An electron and a repulsive charge in a disc with a harmonic potential: local-energy bounds

In effective atomic units, H = −½∇² + 1/r + 8r² acts in the 2D continuum region r < 1, with ψ = 0 at r = 1. States go as e^(imφ). Bound E, the lowest level with m = 0, from both sides. Levels are counted within that sector.

Bounds, including intermediate ones, are rounded outwards (lower ones down, upper ones up). Gaps and shortfalls come from the printed numbers.

Since 1/r + 8r² ≥ 3.77, and the lowest level without it is at least 2.891, E ≥ 6.661.

Put r = x and write the radial function as f(x). On 0 < x < 1,
  Hf = [−x f″ − f′ + (2 + 16x³)f]/(2x).
The boundary condition is f(1) = 0. If f > 0 inside, E lies between the extremes of the local energy e = Hf/f (Barta). For e to stay finite, f needs f′(0) = 2f(0) (the cusp) and f″(1) = −f′(1).

For f = a₀ + a₁x + a₂x² + a₃x³ that means 2a₀ − a₁ = 0, a₀ + a₁ + a₂ + a₃ = 0 and a₁ + 4a₂ + 9a₃ = 0, so f = 1 + 2x − 5x² + 2x³ = (1 − x)(1 + 3x − 2x²). Then e = (12 − 2x + 8x² + 24x³ − 16x⁴)/(1 + 3x − 2x²), which is least near x = 0.38 and greatest at x = 1, so 7.22 ≤ E ≤ 13.

Degree 5 allows:
  f = (1 − x)(1 + 3x − 4x³ + 2x⁴) = 1 + 2x − 3x² − 4x³ + 6x⁴ − 2x⁵,
  f′ = 2 − 6x − 12x² + 24x³ − 10x⁴,
  f″ = −6 − 24x + 72x² − 40x³,
  2x·Hf = 16x + 30x² − 88x³ + 94x⁴ − 52x⁵ − 64x⁶ + 96x⁷ − 32x⁸,
  e = (8 + 23x − 21x² + 26x³ − 32x⁵ + 16x⁶)/(1 + 3x − 4x³ + 2x⁴).
Expand both polynomials in x^j(1 − x)^(6 − j):
j | numerator | denominator | ratio
0 | 8 | 1 | 8.00
1 | 71 | 9 | 7.89
2 | 214 | 30 | 7.13
3 | 332 | 46 | 7.22
4 | 302 | 35 | 8.63
5 | 125 | 13 | 9.62
6 | 20 | 2 | 10.00
The denominators are positive, so f has no other zero and e is a weighted mean of the ratios. Rows 2 and 6 prove 7.13 ≤ E ≤ 10.00.

Degree 9 does better:
  f = (1 − x)(25 + 75x + x² − 105x³ − 22x⁴ + 104x⁵ − 4x⁶ − 48x⁷ + 18x⁸) = 25 + 50x − 74x² − 106x³ + 83x⁴ + 126x⁵ − 108x⁶ − 44x⁷ + 66x⁸ − 18x⁹,
  f′ = 50 − 148x − 318x² + 332x³ + 630x⁴ − 648x⁵ − 308x⁶ + 528x⁷ − 162x⁸,
  f″ = −148 − 636x + 996x² + 2520x³ − 3240x⁴ − 1848x⁵ + 3696x⁶ − 1296x⁷,
  2x·Hf = 396x + 806x² − 1140x³ − 2184x⁴ + 2956x⁵ + 244x⁶ − 2984x⁷ + 3606x⁸ − 1764x⁹ − 704x¹⁰ + 1056x¹¹ − 288x¹²,
  e = (198 + 601x + 31x² − 1061x³ + 417x⁴ + 539x⁵ − 953x⁶ + 850x⁷ − 32x⁸ − 384x⁹ + 144x¹⁰)/(25 + 75x + x² − 105x³ − 22x⁴ + 104x⁵ − 4x⁶ − 48x⁷ + 18x⁸).
Expand both polynomials in x^j(1 − x)^(10 − j):
j | numerator | denominator | ratio
0 | 198 | 25 | 7.9200
1 | 2581 | 325 | 7.9415
2 | 14350 | 1801 | 7.9678
3 | 44583 | 5603 | 7.9570
4 | 85922 | 10821 | 7.9403
5 | 108118 | 13573 | 7.9657
6 | 90338 | 11281 | 8.0080
7 | 49613 | 6217 | 7.9802
8 | 17578 | 2208 | 7.9611
9 | 3697 | 462 | 8.0022
10 | 350 | 44 | 7.9545
Rows 0 and 6 prove 7.9200 ≤ E ≤ 8.0080. Subdivision sharpens that to 7.9200 ≤ E ≤ 7.9804, with e least at x = 0.

The next level in the sector is Δ ≈ 13.9 higher. Polynomials fitted to flatten e about a numerical solution's energy, checked exactly, give:
degree | lower | upper | gap/Δ | seconds
5 | 7.65 | 8.33 | 0.049 | 0.008
7 | 7.924 | 8.009 | 0.0061 | 0.01
9 | 7.9638 | 7.9675 | 2.7e-4 | 0.02
11 | 7.96553 | 7.96569 | 1.2e-5 | 0.02
14 | 7.96561151 | 7.96561167 | 1.2e-8 | 0.02

At E ≈ 7.966 the eigenfunction's series begins 1 + 2x − 2.98x² − 4.20x³ + 3.44x⁴ + 4.23x⁵, and f/25 begins 1 + 2x − 2.96x² − 4.24x³ + 3.32x⁴ + 5.04x⁵. The printed f of degree 9 has ⟨r⟩ ≈ 0.4433, against 0.4430 for the eigenfunction (both uncertified). Its bounds are 0.0043 Δ apart, while its mean energy is only 5.6e-7 Δ above E (from unrounded values). The comparison bound falls short of the best upper bound by 0.094 Δ (potential's minimum).

Local-energy bounds on the same level with ∂ψ/∂r = −σψ at r = 1:
σ | lower | upper
0 | 5.802 | 5.803
1 | 6.343 | 6.344
10 | 7.510 | 7.511
∞ (ψ = 0) | 7.965 | 7.966